Counting the levels of the cut-off Coulomb potential

In the continuum in three dimensions, H = −½∇² + V(r) in atomic units, with V(r) = −1/(r + 2). For E = −0.007, −0.012 and −0.024, limit the number N(ℓ) of levels below E with angular momentum ℓ, and the total Σ(2ℓ + 1)N(ℓ).

Limits and their constants are rounded outwards to the digits shown (lower ones down, upper ones up), before being turned into whole counts. The tables' limits and the percentages come from the printed numbers.

In t = ln r, N(ℓ) counts the levels of −d²/dt² − q below −λ², where λ = ℓ + ½ and q = r²(E − V)/0.5. At E = −0.007, q = 2r²/(2 + r) − 0.014r², which peaks at r ≈ 71 and vanishes at 141. As q ≤ 67.54 ≤ 8.5², only ℓ ≤ 7 can count (Hardy). Each nodal interval needs its own share of ∫q₊^p dt, where q₊ = max(q, 0) (Bargmann for p = 1, otherwise Glaser–Martin–Grosse–Thirring):
∫q₊ dt ≈ 125.75, times 1/2, gives N ≤ 62.88/λ
∫q₊² dt ≈ 5819.5, times 3/16, gives N ≤ 1092/λ³
∫q₊⁴ dt ≈ 1.8389×10⁷, times 945/8192, gives N ≤ 2122000/λ⁷
∫√q₊ dt ≈ 22.561, times 2/π, gives N ≤ 14.37, as V is monotonic (Calogero–Cohn)
Solvable wells in t, with y ∝ r^b, give both limits. Morse's c + A(2y − y²) has ⌈(√A − √(λ² − c))/|b| − ½⌉ levels. A negative count means none. Interval arithmetic proves:
(a) Aimed at ℓ = 0, y = r/71 allows q ≥ −4.56 + 72(2y − y²), so N ≥ ⌈7.985 − √(λ² + 4.56)⌉.
(b) Aimed at ℓ = 0, y = r/71 allows q ≤ 69(2y − y²), so N ≤ ⌈7.807 − λ⌉.
The table has the three integral limits that depend on λ, which are to be rounded down, and the lettered ones, which are to be rounded up. Then come the range that all the limits prove, Calogero and Cohn's included, and the true N from a validated node count.
ℓ | p=1 | p=2 | p=4 | (a) | (b) | proved | N
0 | 125.8 | 8740 | 272000000 | 5.79 | 7.31 | 6–8 | 7
1 | 41.92 | 324 | 125000 | 5.37 | 6.31 | 6–7 | 6
2 | 25.2 | 69.9 | 3480 | 4.69 | 5.31 | 5–6 | 5
3 | 17.97 | 25.5 | 330 | 3.88 | 4.31 | 4–5 | 4
4 | 13.98 | 11.99 | 56.8 | 3.004 | 3.31 | 4 | 4
5 | 11.5 | 6.57 | 13.94 | 2.08 | 2.31 | 3 | 3
6 | 9.68 | 3.98 | 4.33 | 1.14 | 1.31 | 2 | 2
7 | 8.39 | 2.59 | 1.59 | 0.18 | 0.31 | 1 | 1
The total, 188, is bracketed by 6 + 18 + 25 + 28 + 36 + 33 + 26 + 15 = 187 and 8 + 21 + 30 + 35 + 36 + 33 + 26 + 15 = 204. For ℓ ≤ 7, Bargmann alone allows 967, and all the integrals 443. Numerically, as λ rises from ½, N drops at λ ≈ 1.08, 2.33, 3.47, 4.56, 5.62, 6.67 and 7.70. These have Σλ ≈ 31.43 and Σλ³ ≈ 1081, which are 50% and 99% of their Lieb–Thirring limits, 62.88 and 1092.

At E = −0.012, q = 2r²/(2 + r) − 0.024r², which peaks at r ≈ 42 and vanishes at 81.3. As q ≤ 37.86 ≤ 6.5², only ℓ ≤ 5 can count. The integrals are about 68.367, 1783.4, 1776500 and 16.295, so N ≤ 34.19/λ, 334.4/λ³, 205000/λ⁷ and 10.38.
(a) Aimed at ℓ = 4, y = r/42 allows q ≥ −5.39 + 43(2y − y²), so N ≥ ⌈6.057 − √(λ² + 5.39)⌉.
(b) Aimed at ℓ = 0, y = (r/42)^(5/4) allows q ≥ −0.17 + 38(2y − y²), so N ≥ ⌈4.431 − 4√(λ² + 0.17)/5⌉.
(c) Aimed at ℓ = 0, y = r/42 allows q ≤ 38(2y − y²), so N ≤ ⌈5.665 − λ⌉.
ℓ | p=1 | p=2 | p=4 | (a) | (b) | (c) | proved | N
0 | 68.4 | 2680 | 26300000 | 3.68 | 3.91 | 5.17 | 4–6 | 5
1 | 22.8 | 99.1 | 12000 | 3.29 | 3.18 | 4.17 | 4–5 | 4
2 | 13.7 | 21.5 | 336 | 2.64 | 2.40 | 3.17 | 3–4 | 3
3 | 9.77 | 7.80 | 31.9 | 1.85 | 1.61 | 2.17 | 2–3 | 2
4 | 7.60 | 3.67 | 5.49 | 0.99 | 0.81 | 1.17 | 1–2 | 2
5 | 6.22 | 2.01 | 1.35 | 0.08 | 0.01 | 0.17 | 1 | 1
The total, 75, is bracketed by 4 + 12 + 15 + 14 + 9 + 11 = 65 and 6 + 15 + 20 + 21 + 18 + 11 = 91.

At E = −0.024, q = 2r²/(2 + r) − 0.048r², which peaks at r ≈ 21 and vanishes at 39.7. As q ≤ 17.19 ≤ 4.5², only ℓ ≤ 3 can count. The integrals are about 29.424, 350.614, 72332 and 10.372, so N ≤ 14.72/λ, 65.75/λ³, 8344/λ⁷ and 6.61.
(a) Aimed at ℓ = 2, y = r/21 allows q ≥ −4.93 + 22(2y − y²), so N ≥ ⌈4.190 − √(λ² + 4.93)⌉.
(b) Aimed at ℓ = 0, y = (r/21)^(5/4) allows q ≥ −0.15 + 17(2y − y²), so N ≥ ⌈2.798 − 4√(λ² + 0.15)/5⌉.
(c) Aimed at ℓ = 0, y = r/21 allows q ≤ 18(2y − y²), so N ≤ ⌈3.743 − λ⌉.
ℓ | p=1 | p=2 | p=4 | (a) | (b) | (c) | proved | N
0 | 29.5 | 526 | 1070000 | 1.91 | 2.29 | 3.25 | 3–4 | 3
1 | 9.82 | 19.5 | 489 | 1.51 | 1.55 | 2.25 | 2–3 | 2
2 | 5.89 | 4.21 | 13.7 | 0.84 | 0.77 | 1.25 | 1–2 | 1
3 | 4.21 | 1.54 | 1.30 | 0.04 | −0.02 | 0.25 | 1 | 1
The total, 21, is bracketed by 3 + 6 + 5 + 7 = 21 and 4 + 9 + 10 + 7 = 30.